Nucleation of superconductivity in a film in a uniform magnetic field

The linearized Ginzburg–Landau operator H = −∂²/∂x² + (−i∂/∂y − A(x))² acts in the continuum strip, with ∂ψ/∂x = 0 at x = 0 and ∂ψ/∂x = 0 at x = 2.5. The field B = A′ is 1 for 0 < x < 2.5, and A(0) = 0. Enclose E, the bottom of the spectrum.

Bounds are rounded outwards (lower ones down, upper ones up), and the least values of G and the parabolas' minima are rounded down. Gaps come from the printed numbers.

Here A = x. For ψ = e^(iky)f(x), the potential for f is (A − k)², with lowest level E(k).

From above, take f = 45 + 8x − 4x² on 0 < x < 2.5.
x | ∫f² | ∫f′² | ∫Af² | ∫A²f²
0 to 2.5 | 16375/3 | 280/3 | 158125/24 | 889375/84
The best k is ⟨A⟩ ≈ 1.20706, with energy 0.0171 + 1.9397 − 1.4570, so E ≤ 0.500.

At k = 1.2, for any continuous F, expanding ∫(f′ + Ff)² ≥ 0 bounds E(k) by the least of G = F′ − F² + (A − 1.2)².
x | F | G | least
0 to 0.25 | −0.56x | 0.88 − 2.4x + 0.6864x² | 0.322
0.25 to 0.5 | −0.11 − 0.12x | 1.3079 − 2.4264x + 0.9856x² | 0.341
0.5 to 0.75 | −0.25 + 0.16x | 1.5375 − 2.32x + 0.9744x² | 0.345
0.75 to 1 | −0.37 + 0.32x | 1.6231 − 2.1632x + 0.8976x² | 0.357
1 to 1.25 | −0.41 + 0.36x | 1.6319 − 2.1048x + 0.8704x² | 0.359
1.25 to 1.5 | −0.36 + 0.32x | 1.6304 − 2.1696x + 0.8976x² | 0.320
1.5 to 1.75 | −0.3 + 0.28x | 1.63 − 2.232x + 0.9216x² | 0.355
1.75 to 2 | 0.05 + 0.08x | 1.5175 − 2.408x + 0.9936x² | 0.346
2 to 2.25 | 0.69 − 0.24x | 0.7239 − 2.0688x + 0.9424x² | 0.355
2.25 to 2.5 | 1.86 − 0.76x | −2.7796 + 0.4272x + 0.4224x² | 0.320
The boundary terms have the right sign, as F(0) = 0 ≥ 0 and F(2.5) = −0.04 ≤ 0, so E(1.2) ≥ 0.320, against an uncertified estimate of 0.489.

A ranges from 0 to 2.5, and beyond those k the potential only rises. In between, E(k) − k² is a minimum of functions linear in k, so it's concave and lies above its chords. Fine step potentials bound E(k) at each node:
k | E(k) ≥ | parabola below E back to the last node (rounded) | its minimum
0 | 0.987 | – | –
0.8 | 0.512 | k² − 1.3938k + 0.9870 | 0.501 at 0.70
1 | 0.493 | k² − 1.8950k + 1.3880 | 0.490 at 0.95
1.11 | 0.490 | k² − 2.1373k + 1.6303 | 0.488 at 1.07
1.2 | 0.489 | k² − 2.3211k + 1.8343 | 0.487 at 1.161
1.25 | 0.489 | k² − 2.4500k + 1.9890 | 0.488 at 1.225
1.3 | 0.489 | k² − 2.5500k + 2.1140 | 0.488 at 1.275
1.4 | 0.490 | k² − 2.6900k + 2.2960 | 0.486 at 1.35
1.51 | 0.494 | k² − 2.8736k + 2.5531 | 0.488 at 1.44
1.7 | 0.512 | k² − 3.1153k + 2.9179 | 0.491 at 1.56
2.5 | 0.987 | k² − 3.6063k + 3.7526 | 0.501 at 1.80
The weakest stretch, 1.3 to 1.4, gives E ≥ 0.486.

Finite elements at k = 1.25 give E ≤ 0.489332. Adding nodes where the bound is weakest, with each E(k) bounded to five places:
nodes | weakest k | lower | gap/max abs(B) | seconds
2 | 1.25 | −0.6 | 1.1 | 0.04
4 | 0.81 | 0.33 | 0.16 | 0.07
7 | 1.51 | 0.477 | 0.012 | 0.1
11 | 1.34 | 0.4874 | 0.0019 | 0.2
16 | 1.44 | 0.48909 | 2.4e-4 | 0.3
22 | 1.26 | 0.48916 | 1.7e-4 | 0.4
24 | 1.25 | 0.489234 | 9.8e-5 | 0.4
With 24 nodes, the parabolas stay above the unrounded upper bound outside [1.2, 1.3], so any minimizing k lies there.

At k = 1.25, ⟨x⟩ ≈ 1.25, ⟨(A − k)²⟩ ≈ 0.459 and E″ ≈ 0.10 (uncertified). The commutator bound H ≥ B ≥ 1 is false here, as it omits a boundary term.